Glauber dynamics of a lattice gas on the three-leg tube

Every site of the three-leg tube (each site has 2 leg bonds and 2 rung bonds) has a particle (●) or none (○). A configuration's weight has a factor 1/3 per bond with both ends occupied and 2/3 per particle. At rate 1 each site is redrawn given the rest. Bound the generator's least nonzero decay rate Δ, for all large periodic systems whose length is a multiple of 6 cells.

All bounds and ranges are rounded outwards (lower limits down, upper ones up). The percentage width comes from the printed bounds.

Dobrushin's bound. A one-site difference between two coupled copies heals at rate 1. It spreads to a neighbour no faster than its influence, the total variation by which it changes that neighbour's law. So Δ ≥ 1 − Σ influence. Throughout, outside neighbours are treated as independent, even if shared or adjacent, which only adds cases. A site's law, as one neighbour (the partner) changes, with one row for each value of its odds:
other neighbours | odds ●:○ without the partner | P(●) if the partner is ●, ○ | influence
leg bond:
leg ●, rung ●● | 2:81 | 2/245, 2/83 | 324/20335
leg ●, rung ●○ | 2:27 | 2/83, 2/29 | 108/2407
leg ●, rung ○○ | 2:9 | 2/29, 2/11 | 36/319
leg ○, rung ○○ | 2:3 | 2/11, 2/5 | 12/55
rung bond:
leg ●●, rung ● | 2:81 | 2/245, 2/83 | 324/20335
leg ●●, rung ○ | 2:27 | 2/83, 2/29 | 108/2407
leg ●○, rung ○ | 2:9 | 2/29, 2/11 | 36/319
leg ○○, rung ○ | 2:3 | 2/11, 2/5 | 12/55
Here 1 − (2·12/55 + 2·12/55) gives Δ ≥ 7/55.

Pairs. Minus the generator is a sum H of projectors hₓ = 1 − (conditional average over site x), which commute unless adjacent, so H² ≥ H + Σ{h,h′} over bonds. Also {h,h′} ≥ −c(h + h′), with c the two sites' maximal correlation given the rest. The largest distinct values:
bond | their odds without each other | joint weights | c²
leg | 2:3, 2:3 | [[4,18], [18,27]] | 216²/(22·45·22·45) = 144/3025
rung | 2:3, 2:3 | [[4,18], [18,27]] | 216²/(22·45·22·45) = 144/3025
So the largest c on each bond equals the largest influence, and this gains nothing on Dobrushin.

The coefficient of h may depend on the other sites, which h leaves alone. An exact check shows {h,h′} + ah + a′h′ ≥ 0 with these a, listed by the site's odds without its partner, for partner ●, ○:
leg bond: 2:81 → 0.17, 0.02; 2:27 → 0.22, 0.05; 2:9 → 0.3, 0.1; 2:3 → 0.39, 0.17
rung bond: 2:81 → 0.17, 0.02; 2:27 → 0.22, 0.05; 2:9 → 0.3, 0.1; 2:3 → 0.39, 0.17
Over its bonds, a site's a add up, for example, to 2·0.22 + 0.02 + 0.22 = 0.68 amid leg ●●, rung ●○; 0.05 + 0.3 + 0.05 + 0.3 = 0.7 amid leg ●○, rung ●○; 2·0.3 + 2·0.05 = 0.7 amid leg ●●, rung ○○; 0.1 + 0.39 + 2·0.1 = 0.69 amid leg ●○, rung ○○; 2·0.05 + 2·0.3 = 0.7 amid leg ○○, rung ●●; 2·0.1 + 0.1 + 0.39 = 0.69 amid leg ○○, rung ●○; 2·0.17 + 2·0.17 = 0.68 amid leg ○○, rung ○○. The largest possible sum is 0.7, so Δ ≥ 0.3.

Clusters. A semidefinite program shares the products in H² among the bonds and the connected sets of k sites, so that each set's Σb{h,h′} + Σah is ≥ 0 for every boundary. Then Δ ≥ 1 − Σa, summed over the sets that contain a site.
k | shapes | boundary cases | Δ ≥ (each a constant) | Δ ≥ (each a depends on the neighbours) | unknowns in the latter | seconds
2 | 2 | 20 | 0.127 | 0.325 | 16 | 0.02
3 | 3 | 108 | 0.385 | 0.471 | 76 | 0.2
4 | 7 | 553 | 0.420 | 0.482 | 217 | 5
Without the positive products of non-neighbours, k = 4 gives 0.470.

Upper bound. Δ ≤ ⟨H²⟩/⟨H⟩ for any test function. Take Σεₓuₓ, with u = 1, 0 on ●, ○ and ε having phases in multiples of π/3 whose differences have mean cosine −1 on leg bonds and −1/2 on rung bonds (averaging over the pattern's symmetric images gives every such bond that mean). With dₓ = hₓuₓ, the ratio is 1 + 2Σ_bonds Re(ε*ε′)⟨dd′⟩/Σ_sites |ε|²⟨d²⟩. Each average lies between its extremes over all boundary conditions of a surrounding patch:
patch | ⟨d²⟩ | ⟨dd′⟩ leg | ⟨dd′⟩ rung | Δ ≤
8 sites (0.02 s) | 0.135 to 0.199 | 0.0188 to 0.0356 | 0.0203 to 0.037 | 0.710
10 sites (0.02 s) | 0.14 to 0.176 | 0.0196 to 0.0307 | 0.0211 to 0.0307 | 0.658
14 sites (0.04 s) | 0.151 to 0.165 | 0.0205 to 0.0241 | 0.0225 to 0.0256 | 0.616
20 sites (0.7 s) | 0.158 to 0.162 | 0.0228 to 0.0237 | 0.0245 to 0.0251 | 0.568
Per cell, the last is 1 + (−6·0.0228 − 3·0.0245)/(3·0.162). So 0.482 ≤ Δ ≤ 0.568, a width of 15% of the upper bound.